A renormalized lower bound for the XXZ chain

Each site n ∈ ℤ has a spin ½, with Pauli matrices Xₙ, Yₙ, Zₙ, and

H = Σₙ [XₙXₙ₊₁ + YₙYₙ₊₁ + 0.5 ZₙZₙ₊₁].

Bound the ground-state energy per site, e, by consistent marginals that a matrix-product tensor compresses.

Bounds are rounded outwards (lower ones down, upper ones up). Gaps come from the printed numbers.

Turning every second spin by π about y makes the summand −XₙXₙ₊₁ + YₙYₙ₊₁ − 0.5 ZₙZₙ₊₁, and all below is in that frame. Take the matrix-product state with A(↑) = [[5, −3], [−3, −1]] and A(↓) = [[5, 3], [3, −1]]. On the entries 11, 12, 22 of a symmetric M, its transfer map M → ΣAMAᵀ is [[50, 0, 18], [0, 8, 0], [18, 0, 2]], with leading eigenvalue 56. Contracting with the fixed point [[0.750, 0], [0, 0.250]] (shown rounded) on both sides gives ⟨XₙXₙ₊₁⟩ = 0.641837, ⟨YₙYₙ₊₁⟩ = −0.587755 and ⟨ZₙZₙ₊₁⟩ = 0.450000, so e ≤ −1.4545. Bond dimension χ = 48 gives e ≤ −1.4999. The best product state found has −1.0000, which puts the correlation energy at about 0.4999. Gaps to −1.4999, in brackets below, are fractions of that.

Minimizing the energy over density matrices of a window whose left and right marginals agree gives e ≥ −2.50001 on 2 sites (200%), −1.687 on 3 (37%), −1.687 on 4 (37%), −1.579 on 5 (16%), −1.579 on 6 (16%), −1.544 on 7 (8.8%) and −1.544 on 8 (8.8%), the last in 8 s.

Beyond six sites, keep only ω = (1⊗W⊗1)ρ(1⊗W⊗1)ᵀ, of side 4χ², where W sends the inner spins to the product of their matrices: ↑↑ → [[34, −12], [−12, 10]], ↑↓ → [[16, 18], [−18, −8]], ↓↑ → [[16, −18], [18, −8]], ↓↓ → [[34, 12], [12, 10]], and so on. If R and L multiply in one more spin's matrix on the right and on the left, the next length's ω′ ⪰ 0 has tr_right ω′ = (1⊗R)ω(1⊗R)ᵀ and tr_left ω′ = (L⊗1)ω(L⊗1)ᵀ. The state is also averaged over the rotation by π about z and the rotation by π about x, which the six-site ρ must respect. The true state meets all these conditions whatever the tensor, so each entry below is a lower bound on e. A column ends when it stalls, closes the gap or reaches a preset length.

sites | side of ρ | the tensor above | a χ = 3 tensor with energy −1.483 | a χ = 4 tensor with energy −1.4943
8 | 256 | −1.544 (8.8%), 0.08 s | −1.544 (8.8%), 0.2 s | −1.544 (8.8%), 2 s
12 | 4096 | −1.530 (6.0%), 0.1 s | −1.520 (4.0%), 0.7 s | −1.520 (4.0%), 9 s
16 | 65536 | −1.528 (5.6%), 0.2 s | −1.514 (2.8%), 1 s | −1.511 (2.2%), 15 s
24 | 2²⁴ | −1.528 (5.6%), 0.3 s | −1.5099 (2.0%), 2 s | −1.5059 (1.2%), 28 s
32 | 2³² | not run | −1.5095 (1.9%), 4 s | not run

Compression leaves a gap of 0.0060 at best in this table, 7.4 times smaller than the 0.0441 of eight full sites. A random χ = 2 tensor gives −1.528 (5.6%) on 12 sites, which beats the tensor above there. Altogether −1.5059 ≤ e ≤ −1.4999. The lower bound comes from the table's entry for 24 sites and χ = 4, and the upper from the state with χ = 48, by separate certificates that are not printed.

uncertified mean, in the turned frame | optimum on 24 sites, χ = 4 | a trial state of large χ
XₙXₙ₊₁ | 0.6280 | 0.6254
YₙYₙ₊₁ | −0.6266 | −0.6246
ZₙZₙ₊₁ | 0.5026 | 0.5000